Proving Temple's hypothesis for ¹Σ⁺, ³Σ⁺ and ³Π in Li₂He⁶⁺ (line with spacings R and 2R, R = 1 bohr)

Two electrons move in the continuum around fixed nuclei: Li(1), Li(2) and He lie on a line in that order, with spacings R and 2R, where R = 1. In atomic units Ĥ = h₁ + h₂ + 1/r₁₂, with h = −∇²/2 − 3/r_Li(1) − 3/r_Li(2) − 2/r_He. Energies omit the nuclear repulsion, 9/1 + 6/2 + 6/3 = 14. The point group is C∞v, of whose rotations about the z axis only multiples of 45° are used to sort the states. In each of the sectors ¹Σ⁺ (totally symmetric), ³Σ⁺ and ³Π (transforming like x), the levels are E₀ ≤ E₁ ≤ …, with each multiplet counted once. How much repulsion must a bound on E₁ keep for Temple's inequality to bound E₀?

Bounds are rounded outwards (lower ones and ρ down, upper ones up). Gaps and widths come from the printed numbers, and the gaps are rounded up.

For a normalized ψ of K symmetrized correlated Gaussians, λ = ⟨Ĥ⟩ is an upper bound and r = (Ĥ − λ)ψ is the residual. If λ < ρ ≤ E₁, then (Ĥ − E₀)(Ĥ − ρ) ≥ 0, which gives Temple's E₀ ≥ λ − ‖r‖²/(ρ − λ). Even with half its kinetic energy, h is certified to stay above −14.7. So with T the electrons' kinetic energy and any s > 0, Ĥ + c ≥ (T + s)/2 for c = 29.4 + s/2. Dividing the product by Ĥ + c discounts the residual's short wavelengths, and gives the weighted bound E₀ ≥ λ − μ(ρ + c)/(ρ − λ) for a certified μ ≥ 2⟨r|(T + s)⁻¹|r⟩. Both norms are rounded up far enough to cover the rounding of λ.

The states of h below −1.45 are counted by the eigenvalues above 1 of its Birman–Schwinger kernel. Expanding that in 1950 Sturmians, with a bound on the rest, shows that eigenvalue number 32 is at most 0.983, so there are only 31: 11×σ + 6×π + 3×δ + φ. Gaussian orbitals |i⟩ approximate those, and 4×σ + 2×π more, marked °, allow for correlation. Bounds on their residuals prove h ≥ Σ eᵢ|i⟩⟨i| − 1.45(1 − P), where P projects on all 39. These are the main ones used below, with their radius about the centre of charge, their mean inverse distance from each kind of centre (which shows where they sit) and their e:

orbital | √⟨r²⟩ | ⟨1/r_Li(1)⟩ | ⟨1/r_Li(2)⟩ | ⟨1/r_He⟩ | e
1σ | 0.844 | 1.90 | 2.26 | 0.42 | −9.037
2σ | 1.03 | 2.29 | 1.96 | 0.42 | −7.162
3σ | 1.80 | 0.41 | 0.65 | 1.81 | −4.625
1π | 1.28 | 0.94 | 1.03 | 0.41 | −4.273
4σ | 1.7 | 0.71 | 0.85 | 0.67 | −3.569
5σ | 1.6 | 0.90 | 0.90 | 0.66 | −3.085
2π | 1.8 | 0.66 | 0.67 | 0.54 | −2.986
6σ | 2.2 | 0.83 | 0.70 | 0.43 | −2.889
3π | 2.4 | 0.52 | 0.61 | 0.42 | −2.391
7σ | 2.8 | 0.37 | 0.47 | 0.59 | −2.230
4π | 2.5 | 0.49 | 0.47 | 0.51 | −2.105
5π | 3.3 | 0.40 | 0.40 | 0.34 | −1.738
10σ | 3.7 | 0.41 | 0.39 | 0.37 | −1.631
7π° | 2.0 | 1.45 | 0.82 | 0.35 | −1.018
15σ° | 2.2 | 1.70 | 1.46 | 0.80 | −0.297

Without repulsion a configuration has its bare energy, the sum of its e. A state with an electron outside P is only known to lie above −9.037 − 1.45 = −10.487, a ceiling on every bound from these orbitals. Bazley's projection restores part of the repulsion: by Cauchy–Schwarz, 1/r₁₂ is at least the operator that is (Q r₁₂ Q)⁻¹ on a set Q of configurations and 0 elsewhere, so that replacement lowers every level. A bound is set either by an eigenvalue of the matrix inside Q or by something left outside. Q starts from the lowest two configurations. Each later step adds the lowest one outside if that holds the bound down, and otherwise the one that gains most at that step. The first few give a certificate: with their bare energies D on a diagonal and a rounded matrix M ≥ Q r₁₂ Q, completing squares in D + M⁻¹ − x leaves as many negative ones as there are eigenvalues below x. That is done with the exact M⁻¹ and shown rounded, without terms under 0.0005, and rounding M and x can leave it a little below the table's row for the same configurations. The conclusions use each table's last row, and not these short certificates. Each table also shows how far below λ the two bounds on E₀ fall with that ρ, rounded up.

¹Σ⁺ has 15·16/2 (σ⊗σ) + 8·9/2 (π⊗π) + 3·4/2 (δ⊗δ) + 1·2/2 (φ⊗φ) = 163 configurations. With K = 256 (23 s), λ = −16.5818490, ‖r‖² = 0.459, s = 5, c = 31.9 and μ = 5.00×10⁻⁶.

added to Q | its bare energy | ρ set by | ρ | ρ − λ | Temple gap | weighted gap
nothing |  | 1σ 2σ | −16.199 | 0.3828490 | 1.20 | 0.0002051
(1σ)² | −9.037 − 9.037 = −18.074 | 1σ 2σ | −16.199 | 0.3828490 | 1.20 | 0.0002051
1σ 2σ | −9.037 − 7.162 = −16.199 | Q's matrix | −14.745 | 1.8368490 | 0.250 | 0.0000467
1σ 6σ | −9.037 − 2.889 = −11.926 | Q's matrix | −14.717 | 1.8648490 | 0.247 | 0.0000461
1σ 15σ° | −9.037 − 0.297 = −9.334 | Q's matrix | −14.701 | 1.8808490 | 0.245 | 0.0000458
1σ 10σ | −9.037 − 1.631 = −10.668 | Q's matrix | −14.687 | 1.8948490 | 0.243 | 0.0000455
2σ 4σ | −7.162 − 3.569 = −10.731 | Q's matrix | −14.675 | 1.9068490 | 0.241 | 0.0000452
all 163 |  | Q's matrix | −14.521 | 2.0608490 | 0.223 | 0.0000422

Dropping the repulsion already gives ρ > λ. For the first three, with x = −14.719:

rows of M | rows of M⁻¹, to four decimals | diagonal of D + M⁻¹ − x
0.830  −0.037  0.030 | 1.2080  0.0613  −0.0133 | −2.1470
−0.037  0.691  −0.175 | 0.0613  1.4844  0.1340 | 0.0044
0.030  −0.175  1.925 | −0.0133  0.1340  0.5319 | 3.3249

The quadratic form is about 3.325(v₃ − 0.004v₁ + 0.040v₂)² − 2.147(v₁ − 0.029v₂)² + 0.0008v₂². Outside Q nothing is below (2σ)² at −14.324, so E₁ ≥ −14.719, against the table's −14.717.

³Σ⁺ has 15·14/2 (σ⊗σ) + 8·7/2 (π⊗π) + 3·2/2 (δ⊗δ) = 136 configurations. With K = 256 (23 s), λ = −15.2365198, ‖r‖² = 0.476, s = 5, c = 31.9 and μ = 5.04×10⁻⁶.

added to Q | its bare energy | ρ set by | ρ | ρ − λ | Temple gap | weighted gap
nothing |  | 1σ 3σ | −13.662 | 1.5745198 | 0.303 | 0.0000584
1σ 2σ | −9.037 − 7.162 = −16.199 | 1σ 3σ | −13.662 | 1.5745198 | 0.303 | 0.0000584
1σ 3σ | −9.037 − 4.625 = −13.662 | Q's matrix | −13.218 | 2.0185198 | 0.236 | 0.0000467
2σ 3σ | −7.162 − 4.625 = −11.787 | Q's matrix | −13.208 | 2.0285198 | 0.235 | 0.0000465
1σ 5σ | −9.037 − 3.085 = −12.122 | Q's matrix | −13.199 | 2.0375198 | 0.234 | 0.0000463
1σ 4σ | −9.037 − 3.569 = −12.606 | Q's matrix | −13.195 | 2.0415198 | 0.234 | 0.0000462
1σ 7σ | −9.037 − 2.230 = −11.267 | Q's matrix | −13.193 | 2.0435198 | 0.233 | 0.0000462
all 136 |  | Q's matrix | −13.184 | 2.0525198 | 0.232 | 0.0000460

Dropping the repulsion already gives ρ > λ. For the first three, with x = −13.208:

rows of M | rows of M⁻¹, to four decimals | diagonal of D + M⁻¹ − x
1.169  −0.078  0.109 | 0.8602  0.0232  −0.0350 | −2.1308
−0.078  2.261  −0.420 | 0.0232  0.4578  0.0791 | 0.0038
0.109  −0.420  2.399 | −0.0350  0.0791  0.4323 | 1.8533

The quadratic form is about −2.131(v₁ − 0.011v₂ + 0.016v₃)² + 1.854(v₃ + 0.042v₂)² + 0.0007v₂². Outside Q nothing is below 1σ 4σ at −12.606, so E₁ ≥ −13.208.

³Π has 15·8 (σ⊗π) + 8·3 (π⊗δ) + 3·1 (δ⊗φ) = 147 configurations. With K = 256 (33 s), λ = −12.453662, ‖r‖² = 0.636, s = 10, c = 34.4 and μ = 3.96×10⁻⁵. This ψ also reaches ³Φ, which Bazley's bound puts above −10.487.

added to Q | its bare energy | ρ set by | ρ | ρ − λ | Temple gap | weighted gap
nothing |  | 1σ 2π | −12.023 | 0.430662 | 1.48 | 0.002058
1σ 1π | −9.037 − 4.273 = −13.310 | 1σ 2π | −12.023 | 0.430662 | 1.48 | 0.002058
1σ 2π | −9.037 − 2.986 = −12.023 | Q's matrix | −11.487 | 0.966662 | 0.658 | 0.000939
1σ 5π | −9.037 − 1.738 = −10.775 | Q's matrix | −11.477 | 0.976662 | 0.652 | 0.000930
1σ 7π° | −9.037 − 1.018 = −10.055 | Q's matrix | −11.471 | 0.982662 | 0.648 | 0.000925
1σ 4π | −9.037 − 2.105 = −11.142 | Q's matrix | −11.464 | 0.989662 | 0.643 | 0.000918
2σ 3π | −7.162 − 2.391 = −9.553 | Q's matrix | −11.461 | 0.992662 | 0.641 | 0.000916
all 147 |  | Q's matrix | −11.449 | 1.004662 | 0.634 | 0.000905

Dropping the repulsion already gives ρ > λ. For the first three, with x = −11.478:

rows of M | rows of M⁻¹, to four decimals | diagonal of D + M⁻¹ − x
1.323  −0.105  −0.049 | 0.7602  0.0461  0.0176 | −1.0718
−0.105  1.880  −0.385 | 0.0461  0.5484  0.0681 | 0.0034
−0.049  −0.385  3.132 | 0.0176  0.0681  0.3279 | 1.0309

The quadratic form is about −1.072(v₁ − 0.043v₂ − 0.016v₃)² + 1.031(v₃ + 0.067v₂)² + 0.0008v₂². Outside Q nothing is below 2σ 1π at −11.435, so E₁ ≥ −11.478, against the table's −11.477.

Below, E₀ is enclosed by λ and the smallest gap. Separate Ritz calculations bound E₁ from above. The width of E₀'s enclosure is given relative to the ionization energy (the ion's ground energy, from a separate trial function, less this level's upper bound: −9.031 + 16.581 = 7.550 for ¹Σ⁺, −9.031 + 15.236 = 6.205 for ³Σ⁺, −9.031 + 12.453 = 3.422 for ³Π).

sector | leading configurations of E₀ → E₁ (uncertified) | E₀ | width | E₁ | E₁ − E₀
¹Σ⁺ | (1σ)² (97%) → 1σ 2σ (96%) | [−16.5818912, −16.5818490] | 0.00056% | [−14.521, −14.355] | [2.060, 2.227]
³Σ⁺ | 1σ 2σ (over 99%) → 1σ 3σ (98%) | [−15.2365658, −15.2365198] | 0.00074% | [−13.184, −13.171] | [2.052, 2.066]
³Π | 1σ 1π (98%) → 1σ 2π (94%) | [−12.454567, −12.453662] | 0.026% | [−11.449, −11.424] | [1.004, 1.031]

The second Ritz value of ψ's Gaussians, −13.161 in ³Σ⁺ and −11.416 in ³Π, is above E₁ and would be a false ρ. The lowest triplet is ³Σ⁺, as the same methods give ³Π ≥ −12.454567, ³Δ ≥ −11.049 and at least −10.487 in every other sector.